Five spin-polarized fermions on Haldane's sphere at 2l = 13 with dipolar repulsion

N = 5 spin-polarized fermions share the 14 orbitals of one Landau level on a sphere, a finite shell with l = 13/2. That is one flux quantum above the value 2l = 3 N − 3 of Laughlin's ν = 1/3 state. With n_m the number of pairs of angular momentum 2l − m (m odd), and Haldane's pseudopotentials V_m as coefficients,
H = 2.658 n₁ + 0.3751 n₃ + 0.1873 n₅ + 0.1275 n₇ + 0.1014 n₉ + 0.089 n₁₁ + 0.0845 n₁₃.
These are the rounded values for 10/r³ in the n = 0 Landau level, with r the chord in magnetic lengths ℓ and radius √(13/2). There is no neutralizing background. Bound the ground-state energy E.

Bounds are rounded outwards (lower ones down, upper ones up), and the certificate's constant down. Gaps come from the printed numbers, and the shares of the excess are rounded to sum to 100%.

The 7 numbers n_m ≥ 0 sum to 10. Spread evenly over the pair states they give 8.86, the mean energy of all 2,002 states. The occupations 10000111000001 of the L_z orbitals give E ≤ 4.81. An unrestricted determinant (80 ms) gives E ≤ 4.24. The best vector in 102 occupation states (20 ms) gives E ≤ 2.47. Gaps to the best upper bound are given as shares of the 6.39 gained below that mean.

Minimizing ⟨H⟩ over mean n_m, under conditions that every state obeys, bounds E from below. The rank-k density multipole has the square G_k = 5 + 2 Σ R_k(m) n_m ≥ 0, where the 6j symbol in R_k(m) = 14(−1)^m{13/2 13/2 13−m; 13/2 13/2 k} makes it a polynomial in x = (13 − m)(14 − m)/97.5 − 1: R₁ = x, R₂ = (195 x² + 2 x − 65)/128.
With G₁ alone, the minimum 1.92 has n₃ ≈ 0.296 and n₅ ≈ 9.70, where R₁ ≈ 0.128, −0.262 and G₁ = 0. Dually, with rounded multipliers, every V_m ≥ 0.3133 + 0.4819 R₁, and Σ R_k n_m ≥ −2.5, so E ≥ 10·0.3133 − 2.5·0.4819 ≥ 1.92.
With G₁ and G₂ alone, the minimum 2.24 has n₃ ≈ 2.68, n₅ ≈ 6.06 and n₁₃ ≈ 1.26, where R₂ ≈ −0.481, −0.408, 1.000 and G₁ = G₂ = 0. Dually, again with rounded multipliers, every V_m ≥ 0.4043 + 0.5192 R₁ + 0.1994 R₂, so E ≥ 10·0.4043 − 2.5·0.7186 ≥ 2.24.
With G₁, …, G₁₀ alone, the minimum 2.25 has n₃ ≈ 2.76, n₅ ≈ 5.87, n₁₁ ≈ 0.807 and n₁₃ ≈ 0.560, where R₉ ≈ −0.197, −0.306, 0.500, −1.000 and G₁ = G₂ = G₉ = 0.
Each row gives the bound, and the multipole that its minimum violates most, both from unrounded n_m.
conditions | E ≥ | gap | worst multipole | time
G_k, k ≤ 1 | 1.92 | 8.6% | G₂ = −3.2 | <1 ms
G_k, k ≤ 2 | 2.24 | 3.6% | G₉ = −2.3 | <1 ms
G_k, k ≤ 3 | 2.24 | 3.6% | G₉ = −2.3 | <1 ms
G_k, k ≤ 4 | 2.24 | 3.6% | G₉ = −2.3 | <1 ms
G_k, k ≤ 5 | 2.24 | 3.6% | G₉ = −2.3 | <1 ms
G_k, k ≤ 6 | 2.24 | 3.6% | G₉ = −2.3 | <1 ms
G_k, k ≤ 8 | 2.24 | 3.6% | G₉ = −2.3 | <1 ms
G_k, k ≤ 10 | 2.25 | 3.4% | all ≥ 0 | 1 ms

A rounded certificate for the full linear program subtracts
0.259 G₁ + 0.101 G₂ + 0.003 G₉
from H, leaving the constant −1.8150 and pair energies ≥ 0.4065. So E ≥ 10·0.4065 − 1.8150 ≥ 2.25. The best trial state's excess of 0.22 over that sits, by unrounded values, in G₂ (51%), G₁ (22%), n₇ (11%), n₉ (10%) and G₉ (3%), with the other 3% in smaller terms.

For cubic O, O†O + OO† has no three-body part, so it constrains the n_m too. Its positivity for O = a†a†a† (T1: 15 blocks up to 2×2, 30 ms) leaves the bound as it is. Adding O = a†a†a (T2: 19 blocks up to 7×7, 70 ms) gives 2.35 (gap 1.9%). In all, 2.35 ≤ E ≤ 2.47, with the lower bound from the run with T2, whose own certificate isn't printed.

The mean n_m at each optimum, and the structure factor from all the unrounded n_m (uncertified):
m | x | spread evenly | linear program | + T1, T2 | best trial
1 | 0.60 | 2.75 | 0 | 0.00 | 0.0009
3 | 0.13 | 2.31 | 2.76 | 3.75 | 4.45
5 | −0.26 | 1.87 | 5.87 | 3.44 | 2.37
7 | −0.57 | 1.43 | 0 | 1.20 | 1.29
9 | −0.79 | 0.99 | 0 | 0.85 | 1.07
11 | −0.94 | 0.55 | 0.81 | 0.56 | 0.68
13 | −1.00 | 0.11 | 0.56 | 0.20 | 0.14
G_k/5 for k = 1, …, 12, linear program: 0, 0, 1.13, 2.13, 0.25, 0.96, 1.25, 0.95, 0, 0.17, 0.46, 1.14.
+ T1, T2: 0.00, 0.12, 1.10, 1.60, 1.04, 0.90, 0.81, 0.63, 0.35, 0.46, 0.57, 0.75.
Best trial: 0.04, 0.21, 0.90, 1.56, 1.33, 0.87, 0.60, 0.46, 0.46, 0.56, 0.68, 0.69.

Adding ⟨H⟩ ≤ 2.47 and extremizing each quantity proves that every ground state has ⟨n₁⟩ ≤ 0.06, 3.58 ≤ ⟨n₃⟩ ≤ 4.80, 5.55 ≤ ⟨G₄⟩ ≤ 11.62 and G₁ ≤ 0.474. As L(L + 1) = 48.75 G₁, its angular momentum is L ≤ 7/2, out of a possible 45/2.